Casimir bounds for spins 1/2 and 5/2 on a nonagonal bipyramid

Sites 1…9 have spin s = 1/2; sites 10, 11 have spin s = 5/2. H = Σ J Sᵢ·Sⱼ over 27 bonds:
J = 2 on 1–2, 1–9, 2–3, 3–4, 4–5, 5–6, 6–7, 7–8, 8–9
J = 1 on 1–10, 1–11, 2–10, 2–11, 3–10, 3–11, 4–10, 4–11, 5–10, 5–11, 6–10, 6–11, 7–10, 7–11, 8–10, 8–11, 9–10, 9–11
Bound E₀, the lowest of its 18,432 energies, by splitting H into solvable pieces.

Bounds are rounded outwards (lower ones down, upper ones up). Gaps come from the printed bounds.

If H is a sum of pieces, E₀ is at least the sum of their lowest eigenvalues. S(A) sums the spins on the sites A, so S(A)² = Σ s(s+1) + 2Σ Sᵢ·Sⱼ. Two such spins of sizes a and b, coupled to c (written a ⊗ b → c), have S(A)·S(B) = [c(c+1) − a(a+1) − b(b+1)]/2. Images are under the 36 symmetries generated by (2 9)(3 8)(4 7)(5 6), (10 11) and (1 2 3 4 5 6 7 8 9).

Minimizing each bond, E₀ ≥ −9×2×(1/2)×(1/2 + 1) − 18×(1/2)×(5/2 + 1) = −45. That would need S₁₀·S(1…9) = −9×1.75 = −15.75, below its minimum −13.75.

A star is a site with some of its neighbours. A linear program shares the couplings among stars:
  S₁·S(2,9,10,11) ≥ −(1/2)×(6 + 1) = −3.5 [9 images]
Pairs in several pieces get their full J: 2×1 = 2 on 1–2 (and pairs equivalent by symmetry). So E₀ ≥ −9×3.5 = −31.5. Triangles such as S(1,2,10)² gain nothing. Bicliques such as S(10,11)·S(1…9) gain nothing.

S(A)², S(B)² and S(A)·S(B) commute, so mixed pieces are solvable too, bonded or not:
  0.5 S(1,2)·S(10,11) + S(1,2)² is least at 1 ⊗ 5 → 4: 0.5×(−6) + 2 = −1 [9 images]
Pairs in several pieces get their full J: 2×0.5 = 1 on 1–10 (and pairs equivalent by symmetry). Subtract the squares' s(s+1) terms, 18×0.75 = 13.5. So E₀ ≥ −9×1 − 13.5 = −22.5.

Any state's mean energy bounds E₀ from above. A collinear state with 10, 11 down frustrates 1–2, 1–9, 2–3, 3–4, 4–5, 5–6, 6–7, 7–8, 8–9 and gives −18×1.25 + 9×0.5 = −18. In a coupled state Sᵢ acts as gᵢS(A) (projection theorem), with g = 1 at first. Joining A to B adds the energy K times the product S(A)·S(B), where K = Σ J gᵢgⱼ over the bonds between them:
  Align S(1…9) to 9/2: g = 1/9, inner bonds 9×2×0.25 = 4.5.
  Align S(10,11) to 5: g = 1/2.
  S(1…9) with S(10,11), 9/2 ⊗ 5 → 1/2: product (0.75 − 24.75 − 30)/2 = −27, K = 18×1×(1/9)×(1/2) = 1, energy −27.
So E₀ ≤ 4.5 − 27 = −22.5, with S = 1/2.

method | certified E₀ | relative gap to −22.500
27 bonds | ≥ −45.000 | 100%
+ 1103 stars | ≥ −31.500 | 40%
+ 18 triangles | ≥ −31.500 | 40%
+ 529 bicliques | ≥ −31.500 | 40%
9 pieces as above | ≥ −22.500 | 0
SDP, ⟨O†O⟩ ≥ 0 for O linear in the spins (6 moments, <0.1 s) | ≥ −32.986 | 47%
SDP, O quadratic (66 moments, 0.2 s) | ≥ −22.50001 | <0.001%
collinear | ≤ −18.000 | 20%
coupled | ≤ −22.500 | 0

The bounds meet: E₀ = −22.5 exactly, and the coupled state minimizes every piece of the last split at once.